Sum-rule bounds on the π polarizability of CH₂CHNNCHCH₂

C₄H₆N₂ is the planar all-trans zigzag CH₂–CH–N–N–CH–CH₂, numbered 1 to 6 in that order. Its chain bonds lie in the yz plane at ±30° to +y, with the even atoms towards +z, and all its angles are 120°. Its bonds, and their symmetric copies, are C1–C2 = 1.34, C2–N3 = 1.39, N3–N4 = 1.25 and C–H = 1.09 Å. Ĥ is the Coulomb Hamiltonian of 6 π electrons (38 more are frozen) in 6 orbitals: π₁² π₂² π₃² of Hartree–Fock (RHF) in cc-pVDZ, and the 3 virtual π combinations closest to the STO-3G space. Its rounded integrals define a finite-basis problem, not the continuum one. Energies are in Eh, with totals counted from E(RHF) = −263.782 Eh. The Fock levels are π₁ −0.562 (38% each on N3 and N4), π₂ −0.416 (27% each on C2 and C5), π₃ −0.331 (26% each on C1 and C6), π₄ 0.134 (26% each on N3 and N4), π₅ 0.298 (26% each on C2 and C5) and π₆ 0.373 (20% each on N3 and N4). Percentages are uncertified weights of orbitals on atoms and, below, of vectors in excitations i → a of the RHF determinant (only the largest are listed).

ψ is the lowest of 92 ¹Ag states (in C₂h). An excited state n, at ω above it, has strength s = |⟨n|Y|ψ⟩|², where Y sums the electrons' coordinates. Bound α_yy = 2Σs/ω, and likewise α_zz, in atomic units, from the sums m_k = Σsωᵏ, which are expectation values in ψ, and a sharp floor under ω. Bounds are rounded outwards. Widths are taken from the printed bounds; other table entries, intermediate steps and diagnostics use unrounded values.

Y takes ψ into 83 excited ¹Bu states, as 82% π₃ → π₄ and 6.7% π₂ → π₅. The lowest (38% π₃ → π₄) has ω ≥ Δ = 0.315. Both ψ and Δ come from an untimed diagonalization, and are then verified. The sums are m₀ = 6.71936, m₁ = 2.51807, m₂ = 0.978096 and m₃ = 0.401535. Putting every ω at Δ gives Unsöld's α_yy ≤ 2m₀/Δ = 13.439/0.315 ≈ 42.7. The mean is a₁ = m₁/m₀ = 0.37475, so by convexity α_yy ≥ 13.439/0.37475 ≈ 35.8. With the variance b₁² = m₂/m₀ − a₁² ≈ 0.00513, the worst case is a 2×2 matrix with elements a₁, b₁ and a* that has one level at Δ. That needs a* = 0.315 + 0.00513/(0.37475 − 0.315) ≈ 0.401, so α_yy ≤ 13.439/(0.37475 − 0.00513/0.4008) ≈ 37.2. From m₃ the true element is a₂ ≈ 0.6410, and 13.439/(0.37475 − 0.00513/0.6410) ≈ 36.64 is a lower bound again. In general the sums through m_2k fix k Lanczos steps, and α_yy = 2m₀/(a₁ − b₁²/(a₂ − b₂²/…)). As the derivatives of 1/ω alternate in sign, this is too low when cut off after a_k (Gauss), and too high when closed by the a* that puts a pole at Δ (Radau):
k | a_k | b_k | a* | α_yy ≥ | ≤ | width/middle
1 | 0.3747 | 0.07160 | 0.4008 | 35.8 | 37.2 | 3.8%
2 | 0.6410 | 0.2558 | 0.5874 | 36.64 | 36.82 | 0.49%
3 | 1.032 | 0.4068 | 0.6871 | 36.730 | 36.762 | 0.087%
4 | 1.062 | 0.5046 | 0.9942 | 36.7483 | 36.7556 | 0.020%

The 4 steps take 0.3 ms. At k = 2, Gauss puts the rounded strengths 6.319 at 0.357 and 0.401 at 0.659, and Radau 2.908 at 0.315, 3.735 at 0.411 and 0.076 at 0.877. The uncertified spectrum's main lines are 1.92 at 0.316 (38% π₃ → π₄), 4.30 at 0.376 (55% π₃ → π₄) and 0.172 at 0.529 (40% π₂ → π₅). Radau's pole at Δ gives 50% of its bound, and the real level 33% of α_yy. The upper side has 34% of the unrounded slack. The oscillator strengths sum to 2m₁ = 5.04, against 6 active electrons.

Z takes ψ into 83 excited ¹Bu states, as 34% π₂ → π₅, 32% π₁ → π₆ and 16% π₃ → π₄. The lowest (38% π₃ → π₄) has ω ≥ Δ = 0.315. Here m₀ = 1.495, so α_zz ≤ 2.990/0.315 ≈ 9.50, and then:
k | a_k | b_k | a* | α_zz ≥ | ≤ | width/middle
1 | 0.5562 | 0.1284 | 0.3834 | 5.37 | 5.83 | 8.2%
2 | 0.5802 | 0.2072 | 0.5331 | 5.664 | 5.714 | 0.88%
3 | 0.9714 | 0.4347 | 0.7462 | 5.689 | 5.700 | 0.19%

By each table's last row, the difference α_yy − α_zz lies in [31.0483, 31.0666], and its sign is settled at k = 1. At a frequency ν < 0.315, 2/ω becomes 1/(ω − ν) + 1/(ω + ν). At k = 4, the ν² coefficient of α_yy lies in [288.1, 289.3], and α_yy(ν) in:
ν | k = 1 | k = 2 | k = 4
0.095 | [38.3, 40.2] | [39.37, 39.69] | [39.555, 39.577]
0.19 | [48.2, 54.0] | [50.7, 52.4] | [51.53, 51.75]
0.28 | [81.1, 138.9] | [93.7, 122.1] | [101.9, 111.6]

Changing C2–N3 from 1.39 Å, with new orbitals:
C2–N3 | Δ | m₀ | a₁ | b₁ | α_yy at k = 1 | at k = 4
1.20 Å | 0.292 | 8.712 | 0.3255 | 0.0661 | [53.5, 55.3] | [54.702, 54.719]
1.50 Å | 0.336 | 5.875 | 0.4075 | 0.0695 | [28.83, 29.71] | [29.4598, 29.4635]
1.70 Å | 0.371 | 4.951 | 0.4532 | 0.0568 | [21.84, 22.24] | [22.1302, 22.1312]

So α_yy falls at each step from 1.20 Å to 1.70 Å.